A one-dimensional cluster A₃B₃ with contact forces

The real line holds three bosons A of mass 1 and three bosons B of mass 9. H = Σpᵢ²/2mᵢ + Σgᵢⱼδ(xᵢ − xⱼ) over 15 pairs (ħ = 1), where g(AA) = −2, g(AB) = −4 and g(BB) = 1. Is A₃B₃ stable, and where is the bottom E of its spectrum?

Decimal bounds, including those on the margin of stability, are rounded outwards (lower ones down, upper ones up). Percentages come from the printed bounds.

A pair of reduced mass μ has the cusp exp(−κ|x|), with κ = −μg: κ(AA) = 2 × 1/2 = 1, κ(AB) = 4 × 9/10 = 18/5 and κ(BB) = −1 × 9/2 = −9/2. So A₂ is bound at −½ × 1 × 2 = −1 and AB is bound at −½ × 18/5 × 4 = −36/5.

Hall–Post: the internal kinetic energy is the sum of the pairs' relative ones with weights (mᵢ + mⱼ)/30, and each weight divides that pair's energy. Dropping the BB repulsion leaves E ≥ −3 × 1/(1/15) − 9 × (36/5)/(1/3) = −1197/5 = −239.4000.

Barta: E is at least the least Hψ/ψ of any positive ψ. The product ψ of the 15 cusps cancels every δ, and decays in each gap at the rate a = Σκ of the pairs spanning it. With vᵢ = −∂ᵢ ln ψ/mᵢ, the ten orderings up to reflection have
ordering | a | v | Hψ/ψ = −Σ½mv² | probability
AAABBB | 64/5, 118/5, 162/5, 63/5, 9/5 | −64/5, −54/5, −44/5, 11/5, 6/5, 1/5 | −1037/5 | 0.0043
AABABB | 64/5, 118/5, 11, 63/5, 9/5 | −64/5, −54/5, 7/5, −8/5, 6/5, 1/5 | −157 | 0.0126
AABBAB | 64/5, 118/5, 11, 37/5, 9/5 | −64/5, −54/5, 7/5, 2/5, 28/5, 1/5 | −4141/25 | 0.0214
AABBBA | 64/5, 118/5, 11, 37/5, 64/5 | −64/5, −54/5, 7/5, 2/5, −3/5, 64/5 | −5833/25 | 0.0030
ABAABB | 64/5, 37/5, 11, 63/5, 9/5 | −64/5, 3/5, −18/5, −8/5, 6/5, 1/5 | −2449/25 | 0.0402
ABABAB | 64/5, 37/5, 11, 37/5, 9/5 | −64/5, 3/5, −18/5, 2/5, 28/5, 1/5 | −533/5 | 0.0684
ABABBA | 64/5, 37/5, 11, 37/5, 64/5 | −64/5, 3/5, −18/5, 2/5, −3/5, 64/5 | −4357/25 | 0.0096
ABBAAB | 64/5, 37/5, 11, 37/5, 9/5 | −64/5, 3/5, −2/5, 18/5, 28/5, 1/5 | −533/5 | 0.0684
BAAABB | 9/5, 37/5, 11, 63/5, 9/5 | −1/5, −28/5, −18/5, −8/5, 6/5, 1/5 | −757/25 | 0.2857
BAABAB | 9/5, 37/5, 11, 37/5, 9/5 | −1/5, −28/5, −18/5, 2/5, 28/5, 1/5 | −973/25 | 0.4864
The least value, in AABBBA, proves E ≥ −5833/25 = −233.3200. The probabilities go as 1/Πa, and averaging with their unrounded values gives E ≤ −54.8963.

The v need not be a gradient. Squaring ∂ᵢ + mᵢvᵢ proves E ≥ −max Σ½mv² whenever the separation speeds of two neighbours, before and after their exchange, add up to at least −2g: 4 for AA, 8 for AB and −2 for BB. The optimum rounds to this, with v reversed and negated in mirror images.
ordering | v | Σ½mv²
AAABBB | −10.55, −8.55, −6.55, 1.92, 0.92, 0 | 134.05135
AABABB | −11.37, −9.37, −0.64, −1.11, 2.03, 1.03 | 134.31425
AABBAB | −11.02, −9.02, 0.28, −0.72, 4.14, 2.19 | 134.23825
AABBBA | −9.93, −7.93, 1.32, 0.32, −0.68, 9.27 | 134.09375
ABAABB | −11.5, −2.31, −3.04, −1.04, 2.52, 1.52 | 134.27265
ABABAB | −11.52, −1.95, −3.25, 0.32, 4.76, 2.73 | 134.07535
ABABBA | −10.86, −1.38, −2.63, 1.37, 0.37, 10.4 | 134.14015
ABBAAB | −10.79, −0.85, −1.85, 2.58, 4.58, 3.1 | 133.92595
BAAABB | −3.77, −4.96, −2.96, −0.96, 2.88, 1.88 | 134.33005
BAABAB | −3.57, −5.14, −3.14, 0.86, 5.02, 3.08 | 134.10885
In AABBBA, for instance, AA has 2 × 2 = 4, AB has 9.25 − 1.25 = 8 with ABABBA, BB has 2 × (−1) = −2 and BA has 9.95 − 1.95 = 8 with AABBAB. Hence E ≥ −134.33005.

For an upper bound, let the rate in a gap depend freely on the two groups that it separates: a = 10.9 for A–A₂B₃, 15.8 for B–A₃B₂, 20.6 for A₂–AB₃, 20 for AB–A₂B₂, 25.3 for B₂–A₃B, 29 for A₃–B₃ and 23.2 for A₂B–AB₂.
ordering | probability, rounded to sum to 1 | v | Σ½mv² | contacts Σga
AAABBB | 0.0665 | −10.9, −9.7, −8.4, 37/90, 19/18, 79/45 | 161.4 | −21.8 − 41.2 − 116 + 25.3 + 15.8 = −137.9
AABABB | 0.0831 | −10.9, −9.7, −13/45, −2.1, 19/18, 79/45 | 127.9 | −21.8 − 82.4 − 92.8 − 101.2 + 15.8 = −282.4
AABBAB | 0.1051 | −10.9, −9.7, −13/45, 16/45, 4.2, 79/45 | 130.1 | −21.8 − 82.4 + 23.2 − 80 − 63.2 = −224.2
AABBBA | 0.1524 | −10.9, −9.7, −13/45, 16/45, 91/90, 10.9 | 171.4 | −21.8 − 82.4 + 23.2 + 20 − 43.6 = −104.6
ABAABB | 0.0856 | −10.9, −91/90, −3.2, −2.1, 19/18, 79/45 | 90.21 | −43.6 − 80 − 46.4 − 101.2 + 15.8 = −255.4
ABABAB | 0.1083 | −10.9, −91/90, −3.2, 16/45, 4.2, 79/45 | 92.38 | −43.6 − 80 − 92.8 − 80 − 63.2 = −359.6
ABABBA | 0.1570 | −10.9, −91/90, −3.2, 16/45, 91/90, 10.9 | 133.7 | −43.6 − 80 − 92.8 + 20 − 43.6 = −240
ABBAAB | 0.1083 | −10.9, −91/90, −16/45, 3.2, 4.2, 79/45 | 92.38 | −43.6 + 20 − 92.8 − 40 − 63.2 = −219.6
BAAABB | 0.0590 | −79/45, −4.2, −3.2, −2.1, 19/18, 79/45 | 48.90 | −63.2 − 40 − 46.4 − 101.2 + 15.8 = −235
BAABAB | 0.0747 | −79/45, −4.2, −3.2, 16/45, 4.2, 79/45 | 51.07 | −63.2 − 40 − 92.8 − 80 − 63.2 = −339.2
The unrounded entries give E ≤ −117.0433, and sums of 3, 8 and 24 such functions, which lack in–out correlation between identical particles, give −118.9275, −119.6591 and −120.1821 (0.86 s).

Against E ≤ −120.1821, relative gaps are 99% for Hall–Post, 94% for Barta and 12% for the unrounded v, whose bound is −134.1391 (20 ms). Dropping the BB repulsion lowers that to −150.503. Uncertified, the optimum's multipliers (and the trial state) give probability 0.185 (0.168) to ABABBA, 0.241 (0.157) to AABBBA and 0.113 (0.111) to AABBAB, the trial state's three likeliest orderings, while ⟨δ⟩ is 5.03 (4.75) for AA, 6.92 (6.40) for AB and 3.67 (6.42) for BB.

The same bound on the fragments gives thresholds of at least −81.4127 for B + A₃B₂, at least −76.5184 for A + A₂B₃, at least −52.8297 for AB + A₂B₂, at least −38.0351 for A₂B + AB₂, at least −35.7925 for B₂ + A₃B, at least −33.4360 for A₂ + AB₃ and −4 for A₃ + B₃. So A₃B₃ is stable, by at least 38.7694, or about 32% of |E|.